Bounds on the magnetization of the depleted Kondo model on the two-leg ladder with flux π at n = 1

Spin-½ electrons move on an infinite one-dimensional lattice with sites A, B, C and D in each cell. Each site i of kind A or D also has a localized spin ½, labelled i′. Each cell's bonds, with the far end's cell offset in brackets, are of two types:
  α: A–C, C–A(1), with t = 1; B–D, D–B(1), with t = −1
  β (rungs): A–B, C–D, with t = 0.5
Each site has three bonds.

  H = −Σ_bonds t T_ij + Σ_sites J_K S_i·S_i′,

with T_ij = Σ_σ (c†_iσ c_jσ + h.c.) and S_i the spin at i. Here J_K = 3 on A and D; J_K = 0 on B and C. There is n = 1 electron per site. Let m be twice the total Sᶻ per site, and e(m) the lowest energy per site at that m. How large can m be in a ground state, with and without a field term −b m?

Bounds are rounded outwards (lower ones down, upper ones up), and the lines' intercepts down; a tiny safety margin can shift even round values. Percentages come from the printed numbers, and the percentage of saturation is rounded up.

Lower bounds come from Anderson's argument. In a symmetry-averaged state equivalent terms have equal means, so one cell of H − 2bSᶻ has the same mean as any cluster operator h with the same total coefficient for each type of term. That mean is at least the lowest level of h over all particle numbers. The equivalent sites are A ~ D and B ~ C. Symmetries may change signs of c, so within a type a hopping on a bond of opposite t counts with a minus sign. The coefficients are optimized on the sites A0 B0 C0, and then on A0 B0 C0 D0 A1, there with T_ij and S_i·S_j allowed on further pairs, in 2 s a point. Sites are named by position, so B1 is site B of cell 1. Upper bounds are from matrix-product states of bond dimension up to 56. The gap between the two is given relative to the energy 0.563 that the lowest trial state gains over uncorrelated sites, filled at random so as to minimize just the on-site terms. These have energy −1.125.

At m = 1/4, with sites numbered from 1 as listed, the coefficients on three sites, at b = 0, round to
  h = −4 T_13 − T_12 + 6 S_1·S_1′.
With 0, 1, 2, … electrons the lowest levels are about 0.00, −6.95, −8.844, −8.844, −8.844, −6.95, 0.00. The proved minimum gives e ≥ −8.8440/4 = −2.211.

At m = 5/4, the coefficients on three sites, at b = 2.97, round to
  h = −4 T_13 − T_12 + 6 S_1·S_1′ − 11.88 Sᶻ_1 − 11.88 Sᶻ_1′ − 2.28 Sᶻ_2 − 9.6 Sᶻ_3.
The levels are about −5.94, −14.63, −16.23, −16.320, −16.23, −14.63, −5.94. The proved minimum gives e ≥ [−16.3201 + 2.97 × 5]/4 ≥ −0.368. A separate certificate, not shown, has less rounded coefficients, and its own minimum over all particle numbers gives −0.367.

The table's other lower bounds, including all those on 5 sites, come from separate certificates that are not shown. Unless stated otherwise, what follows uses the better lower bound in each row. Full polarization is m = 3/2. Each certificate holds at every m, as a line of slope b below e(m).
m | lower bound, 3 sites | lower bound, 5 sites | upper bound | gap | the better bound's line
0 | −2.211 | −2.005 | −1.680 | 58% | −2.005
1/4 | −2.211 | −2.005 | −1.681 | 58% | −2.008 + 0.011m
1/2 | −2.211 | −1.800 | −1.688 | 20% | −2.504 + 1.408m
3/4 | −1.840 | −1.440 | −1.263 | 31% | −2.576 + 1.514m
1 | −1.109 | −0.904 | −0.792 | 20% | −3.457 + 2.553m
5/4 | −0.367 | −0.265 | −0.237 | 5.0% | −3.462 + 2.557m
The fully polarized state is a single product state, with e(3/2) = 0.375 exactly.

Without a field, no line may lie above a trial energy at the ground state's m. Here the state with m = 1/2 reaches −1.688, so m ≤ (−1.688 + 2.504)/1.408 ≤ 0.58. That is 39% of saturation at most. By convexity and spin reversal e(0) is the minimum, so full polarization costs at least 0.375 + 1.688 = 2.063 and at most 0.375 + 2.005 = 2.38 per site. To beat the state with m = 5/4, saturation needs b ≥ (0.375 + 0.237)/0.25 ≥ 2.448.

In a field, m minimizes e − bm. A line a + sm and a trial value Φ of e − bm then require a + (s − b)m ≤ Φ.
  At b = 0.5 the state with m = 1/2 reaches −1.938, so m ≤ (−1.938 + 2.504)/(1.408 − 0.5) ≤ 0.63.
  At b = 1 the state with m = 1/2 reaches −2.188, so m ≥ (−2.188 + 2.005)/(0 − 1) ≥ 0.18 and m ≤ (−2.188 + 2.576)/(1.514 − 1) ≤ 0.76.
  At b = 1.5 the state with m = 1/2 reaches −2.438, so m ≥ (−2.438 + 2.008)/(0.011 − 1.5) ≥ 0.28 and m ≤ (−2.438 + 3.457)/(2.553 − 1.5) ≤ 0.97.
  At b = 2 the state with m = 1 reaches −2.792, so m ≥ (−2.792 + 2.504)/(1.408 − 2) ≥ 0.48 and m ≤ (−2.792 + 3.457)/(2.553 − 2) ≤ 1.21.

Convexity also brackets the field that holds a given m between chords (lower limits under 0.01 are left out):
  m = 1/4: b ≤ (−1.688 + 2.005)/0.25 ≤ 1.27
  m = 1/2: b ≤ (−0.792 + 1.800)/0.5 ≤ 2.02
  m = 3/4: b ≥ (−1.440 + 1.688)/0.25 ≥ 0.99 and b ≤ (−0.237 + 1.440)/0.5 ≤ 2.41
  m = 1: b ≥ (−0.904 + 1.688)/0.5 ≥ 1.56 and b ≤ (0.375 + 0.904)/0.5 ≤ 2.56
  m = 5/4: b ≥ (−0.265 + 0.792)/0.25 ≥ 2.10 and b ≤ (0.375 + 0.265)/0.25 ≤ 2.56